Hydrogen in a hard sphere with an axial octupole

In atomic units and without spin, H = ½p² − 1/r + 4(2z³ − 3x²z − 3y²z) in the continuum ball r < 1, with ψ = 0 at its wall. Enclose E, the lowest level with L_z = 2. Levels are counted within that sector.

Bounds are rounded outwards (lower ones and floors down, upper ones up). Gaps come from the printed numbers.

Split off U = 4(2z³ − 3x²z − 3y²z), which is at least −8 in the ball. The rest separates, and local energies bound its first levels:
level | orbital | at least | with U = −8
1 | 3d | 14.96 | 6.96
2 | 4f | 22.89 | 14.89
3 | 5g | 32.03 | 24.03

Try f = r²(1 − r)Y(2, 2), where Y(ℓ, m) are normalized spherical harmonics with Condon–Shortley signs.
  (2z³ − 3x²z − 3y²z)Y(2, 2) = r³[−(4√7/21)Y(3, 2) + (10√77/231)Y(5, 2)], and ⟨r³⟩ = 21/55.
With ⟨½p²⟩ = 18 and ⟨1/r⟩ = 3/2, E ≤ 18 − 1.5 ≤ 16.50, and the variance is 134.5. Temple's bound E ≥ ⟨H⟩ − variance/(ρ − ⟨H⟩) needs a floor ρ under level 2 but above ⟨H⟩, and 14.89 is too low.

To raise it, replace U by sU − 8(1 − s), so that every level rises with s. A floor ρ for one level then stays valid at larger s. There, each negative root of (H − ρ)v = μ(H − ρ)²v in a basis gives a floor ρ + 1/μ for one of the levels below (Lehmann). With 105 polynomials, and each s chosen beforehand from their Ritz values:
s | floor used | new floors, from level 1 | seconds, given the matrices
1 | 24.03 for level 3 | 14.90, 22.91 | 0.005
With ρ = 22.91 as the floor for level 2, the single function f gives about 16.500 − 134.5/6.41, so E ≥ −5. Two orthogonal functions, each normalized, do better:
function | row of H | row of H² | coefficient
r²(1 − r)Y(2, 2) | 16.5000, 6.8756 | 406.776, 805.620 | 30
r²(1 − r)(r − 7/10)Y(2, 2) | 6.8756, 46.3571 | 805.620, 3835.827 | −7
That mixture has ⟨H⟩ ≈ 14233.7459/949 ≈ 14.9987, ⟨H²⟩ ≈ 215693.523/949 ≈ 227.285 and variance 2.32, so 14.70 ≤ E ≤ 15.00.

Lehmann's lower bound is Temple's for the best mixture. Here it and Ritz's upper bound use polynomials in r, x, y and z that vanish at the wall, and Δ ≈ 8.02 is the distance to level 2.
degree | functions | Lehmann from 22.91 | Ritz | gap/Δ | seconds, given the matrices
3 | 1 | −5 | 17 | 2.7 | 0.004
4 | 3 | 14.72 | 14.95 | 0.029 | 0.004
5 | 6 | 14.77 | 14.92 | 0.019 | 0.003
6 | 10 | 14.882 | 14.905 | 0.0029 | 0.004
7 | 15 | 14.90089 | 14.90178 | 1.1e-4 | 0.005
9 | 28 | 14.901688 | 14.901725 | 4.6e-6 | 0.006
11 | 45 | 14.901722827 | 14.901722907 | 1.0e-8 | 0.007
The first floor, 14.89, is below E itself.

The best function has ⟨2z³ − 3x²z − 3y²z⟩ ≈ −0.0327 (f has 0), and its largest weights are 0.9929 on Y(2, 2), 0.0067 on Y(3, 2), 3.7e-4 on Y(5, 2), 2.3e-6 on Y(6, 2) and 1.0e-6 on Y(4, 2) (uncertified).

Scaling the applied field:
factor | steps in s | level 2's floor before | after | lower | upper
0.1 | 1 | 22.09 | 22.89 | 14.9668 | 14.9669
0.3 | 1 | 20.49 | 22.89 | 14.9615 | 14.9616
0.7 | 1 | 17.29 | 22.90 | 14.9351 | 14.9352
1 | 1 | 14.89 | 22.91 | 14.9017 | 14.9018
1.3 | 2 | 12.49 | 22.93 | 14.8566 | 14.8567